Building Bazley's bound for ¹Ag, ³B₃u and ¹B₃u in He₂H₃⁵⁺ (centred square, R = 1.5 bohr)

Two electrons move in the continuum around fixed nuclei: He(1), H(2), He(2) and H(3) go round a square, at a distance R from H(1) at its centre, where R = 1.5. In atomic units Ĥ = h₁ + h₂ + 1/r₁₂, with h = −∇²/2 − 1/r_H(1) − 2/r_He(1) − 1/r_H(2) − 2/r_He(2) − 1/r_H(3). Energies omit the nuclear repulsion, 2·1/1.5 + 2·2/1.5 + 4·2/2.121 + 1/3 + 4/3 ≈ 9.438. The point group is D2h, with H(1) at (0, 0, 0), He(1) at (1.50, 0, 0) and H(2) at (0, 1.50, 0) and the others placed by symmetry. In each of the sectors ¹Ag (totally symmetric), ³B₃u (transforming like x) and ¹B₃u, the levels are E₀ ≤ E₁ ≤ …, with each multiplet counted once. Which configurations carry the lower bound on E₀?

Bounds are rounded outwards (lower ones down, upper ones up). Gaps and percentages come from the printed numbers.

The states of h below −1.16 are counted by the eigenvalues above 1 of its Birman–Schwinger kernel. Expanding that in 1925 Sturmians, with a bound on the rest, shows that eigenvalue number 28 is at most 0.999, so there are only 27: 7×ag + 5×b₃u + 4×b₂u + 4×b₁u + 2×b₁g + 2×b₂g + 2×b₃g + au. Gaussian orbitals |i⟩ approximate those, and 2×b₃u + 2×b₂u + b₁u + 3×ag + b₁g + b₂g + b₃g more, marked °, allow for correlation. Bounds on their residuals prove h ≥ Σ eᵢ|i⟩⟨i| − 1.16(1 − P), where P projects on all 38. These are the main ones used below, with their radius about the centre of charge, their mean inverse distance from each kind of centre (which shows where they sit) and their e:

orbital | √⟨r²⟩ | ⟨1/r_H(1)⟩ | ⟨1/r_He(1)⟩ | ⟨1/r_H(2)⟩ | e
1ag | 1.33 | 1.06 | 0.95 | 0.59 | −4.635
1b₃u | 1.60 | 0.71 | 1.21 | 0.49 | −4.281
2ag | 1.54 | 1.01 | 0.95 | 0.62 | −3.448
1b₂u | 1.64 | 0.73 | 0.52 | 0.86 | −3.271
1b₁u | 1.7 | 0.72 | 0.54 | 0.51 | −2.771
3ag | 2.0 | 0.83 | 0.48 | 0.76 | −2.579
4ag | 2.4 | 0.50 | 0.45 | 0.46 | −2.029
2b₃u | 2.7 | 0.53 | 0.53 | 0.39 | −1.973
5b₃u | 4.5 | 0.34 | 0.32 | 0.27 | −1.230
7b₃u° | 3.3 | 0.64 | 0.58 | 0.42 | −0.550

Without repulsion a configuration has its bare energy, the sum of its e. A state with an electron outside P is only known to lie above −4.635 − 1.16 = −5.795, a ceiling on every bound from these orbitals. Bazley's projection restores part of the repulsion: by Cauchy–Schwarz, 1/r₁₂ is at least the operator that is (Q r₁₂ Q)⁻¹ on a set Q of configurations and 0 elsewhere, so that replacement lowers every level. A bound is set either by an eigenvalue of the matrix inside Q or by something left outside. Q starts from the lowest configuration. Each later step adds the lowest one outside if that holds the bound down, and otherwise the one that gains most at that step. The first few give a certificate: with their bare energies D on a diagonal and a rounded matrix M ≥ Q r₁₂ Q, completing squares in D + M⁻¹ − x leaves as many negative ones as there are eigenvalues below x. That is done with the exact M⁻¹ and shown rounded, without terms under 0.0005, and rounding M and x can leave it a little below the table's row for the same configurations. The conclusions use each table's last row, and not these short certificates.

¹Ag has 10·11/2 (ag⊗ag) + 7·8/2 (b₃u⊗b₃u) + 6·7/2 (b₂u⊗b₂u) + 5·6/2 (b₁u⊗b₁u) + 3·4/2 (b₁g⊗b₁g) + 3·4/2 (b₂g⊗b₂g) + 3·4/2 (b₃g⊗b₃g) + 1·2/2 (au⊗au) = 138 configurations. From above, 256 correlated Gaussians give −8.5953, which leaves 0.6747 to recover from bare (1ag)².

added to Q | its bare energy | bound set by | E₀ ≥ | recovered
(1ag)² | −4.635 − 4.635 = −9.270 | Q's matrix | −8.682 | 87.1%
(1b₃u)² | −4.281 − 4.281 = −8.562 | Q's matrix | −8.670 | 88.9%
1ag 3ag | −4.635 − 2.579 = −7.214 | Q's matrix | −8.660 | 90.4%
1ag 2ag | −4.635 − 3.448 = −8.083 | Q's matrix | −8.654 | 91.3%
(2ag)² | −3.448 − 3.448 = −6.896 | Q's matrix | −8.652 | 91.6%
(1b₂u)² | −3.271 − 3.271 = −6.542 | Q's matrix | −8.650 | 91.9%
(1b₁u)² | −2.771 − 2.771 = −5.542 | Q's matrix | −8.648 | 92.2%
all 138 |  | Q's matrix | −8.632 | 94.6%

For the first three, with x = −8.661:

rows of M | rows of M⁻¹, to four decimals | diagonal of D + M⁻¹ − x
1.701  −0.615  −0.304 | 0.6785  0.2081  0.0857 | 0.0695
−0.615  1.968  0.089 | 0.2081  0.5729  0.0056 | 0.6719
−0.304  0.089  2.191 | 0.0857  0.0056  0.4681 | 1.9151

The quadratic form is about 1.915(v₃ + 0.045v₁ + 0.003v₂)² + 0.672(v₂ + 0.309v₁)² + 0.0013v₁². Outside Q nothing is below 1ag 2ag at −8.083, so E₀ ≥ −8.661, against the table's −8.660.

³B₃u has 10·7 (ag⊗b₃u) + 6·3 (b₂u⊗b₁g) + 5·3 (b₁u⊗b₂g) + 3·1 (b₃g⊗au) = 106 configurations. From above, 256 correlated Gaussians give −8.4574, which leaves 0.4586 to recover from bare 1ag 1b₃u.

added to Q | its bare energy | bound set by | E₀ ≥ | recovered
1ag 1b₃u | −4.635 − 4.281 = −8.916 | Q's matrix | −8.514 | 87.7%
1b₃u 2ag | −4.281 − 3.448 = −7.729 | Q's matrix | −8.498 | 91.1%
1b₃u 3ag | −4.281 − 2.579 = −6.860 | Q's matrix | −8.494 | 92.0%
1ag 2b₃u | −4.635 − 1.973 = −6.608 | Q's matrix | −8.491 | 92.7%
2ag 2b₃u | −3.448 − 1.973 = −5.421 | Q's matrix | −8.490 | 92.9%
1ag 7b₃u° | −4.635 − 0.550 = −5.185 | Q's matrix | −8.490 | 92.9%
1ag 5b₃u | −4.635 − 1.230 = −5.865 | Q's matrix | −8.489 | 93.1%
all 106 |  | Q's matrix | −8.484 | 94.2%

For the first three, with x = −8.496:

rows of M | rows of M⁻¹, to four decimals | diagonal of D + M⁻¹ − x
2.49  −0.59  −0.25 | 0.4318  0.1073  0.0473 | 0.0118
−0.59  2.40  −0.06 | 0.1073  0.4436  0.0221 | 1.2106
−0.25  −0.06  2.42 | 0.0473  0.0221  0.4187 | 2.0547

The quadratic form is about 2.055(v₃ + 0.023v₁ + 0.011v₂)² + 1.210(v₂ + 0.088v₁)² + 0.0013v₁². Outside Q nothing is below 1ag 2b₃u at −6.608, so E₀ ≥ −8.496, against the table's −8.494.

¹B₃u has 10·7 (ag⊗b₃u) + 6·3 (b₂u⊗b₁g) + 5·3 (b₁u⊗b₂g) + 3·1 (b₃g⊗au) = 106 configurations. From above, 256 correlated Gaussians give −7.9585, which leaves 0.9575 to recover from bare 1ag 1b₃u.

added to Q | its bare energy | bound set by | E₀ ≥ | recovered
1ag 1b₃u | −4.635 − 4.281 = −8.916 | Q's matrix | −8.117 | 83.4%
1b₃u 2ag | −4.281 − 3.448 = −7.729 | Q's matrix | −8.094 | 85.8%
1ag 2b₃u | −4.635 − 1.973 = −6.608 | Q's matrix | −8.083 | 87.0%
1b₃u 3ag | −4.281 − 2.579 = −6.860 | Q's matrix | −8.079 | 87.4%
1ag 7b₃u° | −4.635 − 0.550 = −5.185 | Q's matrix | −8.076 | 87.7%
1ag 5b₃u | −4.635 − 1.230 = −5.865 | Q's matrix | −8.070 | 88.4%
1b₃u 4ag | −4.281 − 2.029 = −6.310 | Q's matrix | −8.067 | 88.7%
all 106 |  | Q's matrix | −8.024 | 93.2%

For the first three, with x = −8.084:

rows of M | rows of M⁻¹, to four decimals | diagonal of D + M⁻¹ − x
1.252  −0.388  0.274 | 0.8747  0.2002  −0.0635 | 0.0427
−0.388  1.588  −0.337 | 0.2002  0.6926  0.0658 | 1.0476
0.274  −0.337  2.713 | −0.0635  0.0658  0.3832 | 1.8592

The quadratic form is about 1.859(v₃ − 0.034v₁ + 0.035v₂)² + 1.045(v₂ + 0.194v₁)² + 0.0013v₁². Outside Q nothing is below 1b₃u 3ag at −6.860, so E₀ ≥ −8.084, against the table's −8.083.

Taking out of the full Q every configuration with an orbital of one symmetry lowers the bounds by:

orbitals | ¹Ag | ³B₃u | ¹B₃u
ag | 0.638 (to bare (1ag)²) | 0.432 (to bare 1ag 1b₃u) | 0.892 (to bare 1ag 1b₃u)
b₃u | 0.011 | 0.432 (to bare 1ag 1b₃u) | 0.892 (to bare 1ag 1b₃u)
b₂u | 0.005 | 0.001 | 0.010
b₁g | under 0.001 | 0.001 | 0.010
b₁u | 0.002 | 0.001 | 0.007
b₂g | under 0.001 | 0.001 | 0.007
b₃g | under 0.001 | under 0.001 | under 0.001
au | under 0.001 | under 0.001 | under 0.001

The full bounds took 29 s. In the vector that attains each (uncertified), the slack comes from the projected repulsion and from replacing h by e. Those two parts reach from the unrounded bound up to that vector's own true energy, and so need not add up to the gap to the Gaussians' upper bound. That gap is also given relative to the ionization energy (the ion's ground energy, from a separate trial function, less this level's upper bound: −4.624 + 8.595 = 3.971 for ¹Ag, −4.624 + 8.457 = 3.833 for ³B₃u, −4.624 + 7.958 = 3.334 for ¹B₃u).

sector | leading weights | true − projected repulsion | ⟨h₁ + h₂⟩ − bare | gap
¹Ag | (1ag)² 0.884, (1b₃u)² 0.103, 1ag 2ag 0.0077 | 0.5599 − 0.5451 = 0.0148 | 0.0243 | 0.0367 (0.92%)
³B₃u | 1ag 1b₃u 0.989, 1b₃u 2ag 0.0092, 1b₃u 3ag 0.00057 | 0.4202 − 0.4183 = 0.0019 | 0.0247 | 0.0266 (0.69%)
¹B₃u | 1ag 1b₃u 0.940, 1b₃u 2ag 0.050, 1ag 2b₃u 0.0045 | 0.8573 − 0.8057 = 0.0516 | 0.0248 | 0.0655 (2.0%)